Bottom of the lowest band, from local energies, in a simple cubic lattice with space group P2₁3

A particle in the infinite continuum has H = −∇² + V, where

V = 0.6 C₁ + 0.3 C₂
C₁ = sin(x + y) + sin(x − y) + cyclic
C₂ = cos(2x + y) − cos(2x − y) + cyclic

Lengths are in units of a/2π and energies of (2πħ/a)²/2m, for a cube of side a. Reciprocal vectors G = (h, j, l) have integer entries, and |G|² = h² + j² + l². Bound the least energy E₀, which is measured from V's mean. “+ cyclic” adds the two images, under x → y → z → x, of all the terms before it in its sum.

Bounds are rounded outwards (lower ones down, upper ones up). Percentages come from the printed numbers.

Term by term V ≥ −(0.6×6 + 0.3×6) = −5.4, and subdividing the cell proves V ≥ v = −3.14. To improve on E₀ ≥ −3.14, write H = (∇ + ∇S)†·(∇ + ∇S) + ε, with S real and periodic. Here ε = V + ∇²S − |∇S|² is the local energy of exp(−S). The first term is nonnegative and annihilates exp(−S), so min ε ≤ E₀ ≤ max ε (Barta).

Build S from C₁ and C₂. Each symmetrized wave C below has −∇²C = tC, so its coefficient in ∇Cᵢ·∇Cⱼ is that in CᵢCⱼ times (tᵢ + tⱼ − t)/2.

wave | t | size at most
C₁ | 2 | 6
C₂ | 5 | 6
C₃ = sin x sin y sin z | 3 | 1
C₄ = cos 2x + cos 2y + cos 2z | 4 | 3
C₅ = sin(2x + z) + sin(2x − z) + cyclic | 5 | 6
C₆ = sin 2x cos y sin z + cyclic | 6 | 3
C₇ = cos(2x + 2y) + cos(2x − 2y) + cyclic | 8 | 6
C₈ = sin 2x cos 2y cos z + cyclic | 9 | 3
C₉ = sin 3x sin y sin z + cyclic | 11 | 3
C₁₀ = sin(3x + 2y) − sin(3x − 2y) + cyclic | 13 | 6
C₁₁ = cos 3x sin y sin 2z + cyclic | 14 | 3
C₁₂ = cos 4x + cos 4y + cos 4z | 16 | 3
C₁₃ = cos(4x + 2y) + cos(4x − 2y) + cyclic | 20 | 6

C₁² = 3 + 4 C₆ − (1/2) C₇, so |∇C₁|² = 6 − 4 C₆ + C₇
C₁C₂ = −6 C₃ − (3/2) C₅ + 2 C₈ − 2 C₉ + (1/2) C₁₀, so ∇C₁·∇C₂ = −12 C₃ − (3/2) C₅ − 2 C₈ + 4 C₉ − (3/2) C₁₀
C₂² = 3 − C₄ + 4 C₆ − 4 C₁₁ − C₁₂ + (1/2) C₁₃, so |∇C₂|² = 15 − 3 C₄ + 8 C₆ + 8 C₁₁ + 3 C₁₂ − (5/2) C₁₃

For S = s₁C₁ + s₂C₂, ε has mean −6 s₁² − 15 s₂², and its terms include C₁ times 0.6 − 2 s₁ and C₂ times 0.3 − 5 s₂.

The coefficients 0.3 and 0.06 would make ∇²S cancel V. Tuned for a term-by-term estimate, S = 0.13 C₁ + 0.06 C₂ gives
ε = −0.1554 + 0.34 C₁ + 0.1872 C₃ + 0.0108 C₄ + 0.0234 C₅ + 0.0388 C₆ − 0.0169 C₇ + 0.0312 C₈ − 0.0624 C₉ + 0.0234 C₁₀ − 0.0288 C₁₁ − 0.0108 C₁₂ + 0.009 C₁₃.
The waves add up to at most 3.2118 in size, so E₀ ≥ −3.368, which is no better than v.

Tuned for the true minimum, S = 0.15 C₁ + 0.062 C₂ gives
ε = −0.19266 + 0.3 C₁ − 0.01 C₂ + 0.2232 C₃ + 0.011532 C₄ + 0.0279 C₅ + 0.059248 C₆ − 0.0225 C₇ + 0.0372 C₈ − 0.0744 C₉ + 0.0279 C₁₀ − 0.030752 C₁₁ − 0.011532 C₁₂ + 0.00961 C₁₃.
Subdivision proves −1.051 ≤ ε ≤ 0.92 everywhere.

Since min ε is concave in S, it can be maximized numerically, and then proved by subdivision. The listed waves join S in order of their terms' sizes in the last ε above. The shortfall is measured from the upper end of −0.5400 ≤ E₀ ≤ −0.5399, which Ritz's method and a Schur complement give in 542 fully symmetric functions (the ground state is positive, so it has that symmetry).

waves in S | rounded coefficients of C₁, C₂ | E₀ ≥ | relative shortfall | time
C₁ and C₂ | 0.15, 0.062 | −1.046 | 94% | 0.4 s
+ C₃, C₉ | 0.18, 0.079 | −0.976 | 81% | 1.8 s
+ C₅, C₆, C₁₀ | 0.20, 0.051 | −0.756 | 40% | 5.7 s
+ C₄, C₇, C₈, C₁₁, C₁₂, C₁₃ | 0.24, 0.058 | −0.646 | 20% | 0.7 s
+ 13 more from the previous row's ε | 0.26, 0.059 | −0.601 | 11% | 1.1 s

Second-order perturbation theory gives −0.6²×3/2 − 0.3²×3/5 ≈ −0.5940, which is provably too low, by about 10% of |E₀|.

Scale V by λ, and compare the first row's bound and relative shortfall with those of the Schur complement on the 7 functions of least t, which lowers λV among the rest to a floor proved afresh for each λ. Barta's bounds use the unrounded coefficients.

λ | E₀ at most | floor of λV | rounded coefficients in S | Barta | Schur
0.25 | −0.036845 | −0.783 | 0.060, 0.016 | −0.1095 (197%) | −0.036871 (0.071%)
1 | −0.5399 | −3.14 | 0.15, 0.062 | −1.046 (94%) | −0.566 (4.8%)
4 | −5.61 | −12.6 | 0.30, 0.20 | −7.16 (28%) | −8.97 (60%)
16 | −35.2 | −50.1 | 0.67, 0.41 | −38.3 (8.8%) | −52.1 (48%)

Barta's bound is the higher only at λ = 4 and 16.